The order of the low levels of BH₃⁶⁺ (line with spacings R, 2R/3 and R, R = 1.25 bohr)

Two electrons move in the continuum around fixed nuclei: H(1), B, H(2) and H(3) lie on a line in that order, with spacings R, 2R/3 and R, where R = 1.25. In atomic units Ĥ = h₁ + h₂ + 1/r₁₂, with h = −∇²/2 − 1/r_H(1) − 5/r_B − 1/r_H(2) − 1/r_H(3). Energies omit the nuclear repulsion, 5/0.8333 + 1/1.25 + 5/1.25 + 1/2.0833 + 5/2.0833 + 1/3.3333 ≈ 13.980. The point group is C∞v, of whose rotations about the z axis only multiples of 45° are used to sort the states. Levels are numbered 1¹Σ⁺, 2¹Σ⁺, … in each sector. How much of their order can be proved?

Bounds are rounded outwards (lower ones down, upper ones up). Gaps come from the printed numbers.

The states of h below −1.56 are counted by the eigenvalues above 1 of its Birman–Schwinger kernel. Expanding that in 2024 Sturmians, with a bound on the rest, shows that eigenvalue number 31 is at most 0.963, so there are only 30: 10×σ + 6×π + 3×δ + φ. Gaussian orbitals |i⟩ approximate those, and 5×σ + 3×π + δ more allow for correlation. Bounds on their residuals prove h ≥ Σ eᵢ|i⟩⟨i| − 1.56(1 − P), where P projects on all 43. These are the main ones used below, with their radius about the centre of charge, their mean inverse distance from each kind of centre (which shows where they sit) and their e:

orbital | √⟨r²⟩ | ⟨1/r_H(1)⟩ | ⟨1/r_B⟩ | ⟨1/r_H(2)⟩ | ⟨1/r_H(3)⟩ | e
1σ | 0.400 | 0.80 | 5.00 | 1.21 | 0.48 | −14.988
2σ | 0.920 | 0.65 | 1.36 | 1.86 | 0.68 | −6.072
3σ | 1.27 | 1.22 | 1.33 | 0.72 | 0.41 | −5.297
1π | 0.996 | 0.69 | 1.36 | 0.96 | 0.47 | −5.194
4σ | 1.7 | 0.52 | 0.77 | 0.86 | 1.15 | −3.640
5σ | 1.8 | 0.91 | 0.76 | 0.84 | 0.59 | −3.321
2π | 1.7 | 0.61 | 0.72 | 0.76 | 0.55 | −3.132
1δ | 1.8 | 0.52 | 0.70 | 0.62 | 0.42 | −2.843
3π | 2.2 | 0.52 | 0.69 | 0.55 | 0.39 | −2.726
6σ | 2.3 | 0.67 | 0.72 | 0.50 | 0.34 | −2.710

Without repulsion a configuration has its bare energy, the sum of its e. A state with an electron outside P is only known to lie above −14.988 − 1.56 = −16.548, a ceiling on every bound from these orbitals. Bazley's projection restores part of the repulsion: by Cauchy–Schwarz, 1/r₁₂ is at least the operator that is (Q r₁₂ Q)⁻¹ on a set Q of configurations and 0 elsewhere, so that replacement lowers every level. Here Q holds all 1849 products, and the true Ĥ in the same space gives upper bounds (27 s). Each gap is relative to the level's distance below the one-electron ion at −14.985.

level | leading configuration (uncertified) | its bare energy | lower | upper | gap
1¹Σ⁺ | (1σ)² 98% | −14.988 − 14.988 = −29.976 | −27.248 | −26.991 | 2.1%
1³Σ⁺ | 1σ 2σ 98% | −14.988 − 6.072 = −21.060 | −19.953 | −19.934 | 0.38%
2¹Σ⁺ | 1σ 2σ 96% | −14.988 − 6.072 = −21.060 | −19.821 | −19.769 | 1.1%
2³Σ⁺ | 1σ 3σ 98% | −14.988 − 5.297 = −20.285 | −19.314 | −19.297 | 0.39%
3¹Σ⁺ | 1σ 3σ 95% | −14.988 − 5.297 = −20.285 | −19.178 | −19.120 | 1.4%
1³Π | 1σ 1π 98% | −14.988 − 5.194 = −20.182 | −19.043 | −19.025 | 0.45%
1¹Π | 1σ 1π 95% | −14.988 − 5.194 = −20.182 | −18.930 | −18.889 | 1.1%
3³Σ⁺ | 1σ 4σ 95% | −14.988 − 3.640 = −18.628 | −17.971 | −17.952 | 0.64%
4¹Σ⁺ | 1σ 4σ 94% | −14.988 − 3.640 = −18.628 | −17.929 | −17.892 | 1.3%
4³Σ⁺ | 1σ 5σ 94% | −14.988 − 3.321 = −18.309 | −17.616 | −17.596 | 0.77%
5¹Σ⁺ | 1σ 5σ 93% | −14.988 − 3.321 = −18.309 | −17.594 | −17.565 | 1.1%
2³Π | 1σ 2π 97% | −14.988 − 3.132 = −18.120 | −17.453 | −17.436 | 0.69%
2¹Π | 1σ 2π 96% | −14.988 − 3.132 = −18.120 | −17.448 | −17.429 | 0.78%
1³Δ | 1σ 1δ 96% | −14.988 − 2.843 = −17.831 | −17.191 | −17.172 | 0.87%
1¹Δ | 1σ 1δ 96% | −14.988 − 2.843 = −17.831 | −17.189 | −17.170 | 0.87%
5³Σ⁺ | 1σ 6σ 94% | −14.988 − 2.710 = −17.698 | −17.128 | −17.106 | 1.0%
3³Π | 1σ 3π 93% | −14.988 − 2.726 = −17.714 | −17.111 | −17.094 | 0.81%

The same calculation puts every other level at −17.077 or above, so exactly 5·1 + 3·2 + 5·3 + 4·6 = 50 states lie lower, counting each level's spin and spatial degeneracy. The proved order is 1¹Σ⁺ < 1³Σ⁺ < 2¹Σ⁺ < 2³Σ⁺ < 3¹Σ⁺ < 1³Π < 1¹Π < 3³Σ⁺ < 4¹Σ⁺ < 4³Σ⁺ < 5¹Σ⁺ < {2³Π, 2¹Π} < {1³Δ, 1¹Δ} < {5³Σ⁺, 3³Π}, with overlapping enclosures in braces.

Separate Temple–Lehmann bounds with correlated Gaussians narrow 1¹Σ⁺ to [−27.0030802, −27.0030488], 1³Σ⁺ to [−19.93796, −19.93686] and 1³Π to [−19.027606, −19.026988].

Where one configuration makes up at least half of both a triplet and a singlet of the same symmetry, the best of these enclosures test Hund's rule. The means are those of the pure configuration in each spin:

configuration | levels | ⟨r₁₂⟩ | ⟨1/r₁₂⟩ | singlet − triplet | lower level
1σ 2σ | 1³Σ⁺, 2¹Σ⁺ | 1.01, 0.952 | 1.17, 1.39 | [0.11586, 0.16896] | triplet
1σ 3σ | 2³Σ⁺, 3¹Σ⁺ | 1.15, 1.13 | 1.02, 1.25 | [0.119, 0.194] | triplet
1σ 1π | 1³Π, 1¹Π | 0.989, 0.927 | 1.21, 1.42 | [0.096988, 0.138606] | triplet
1σ 4σ | 3³Σ⁺, 4¹Σ⁺ | 1.73, 1.72 | 0.702, 0.757 | [0.023, 0.079] | triplet
1σ 5σ | 4³Σ⁺, 5¹Σ⁺ | 1.72, 1.71 | 0.724, 0.769 | [0.002, 0.051] | triplet
1σ 2π | 2³Π, 2¹Π | 1.63, 1.63 | 0.716, 0.726 | [−0.012, 0.024] | undecided
1σ 1δ | 1³Δ, 1¹Δ | 1.68, 1.68 | 0.692, 0.698 | [−0.017, 0.021] | undecided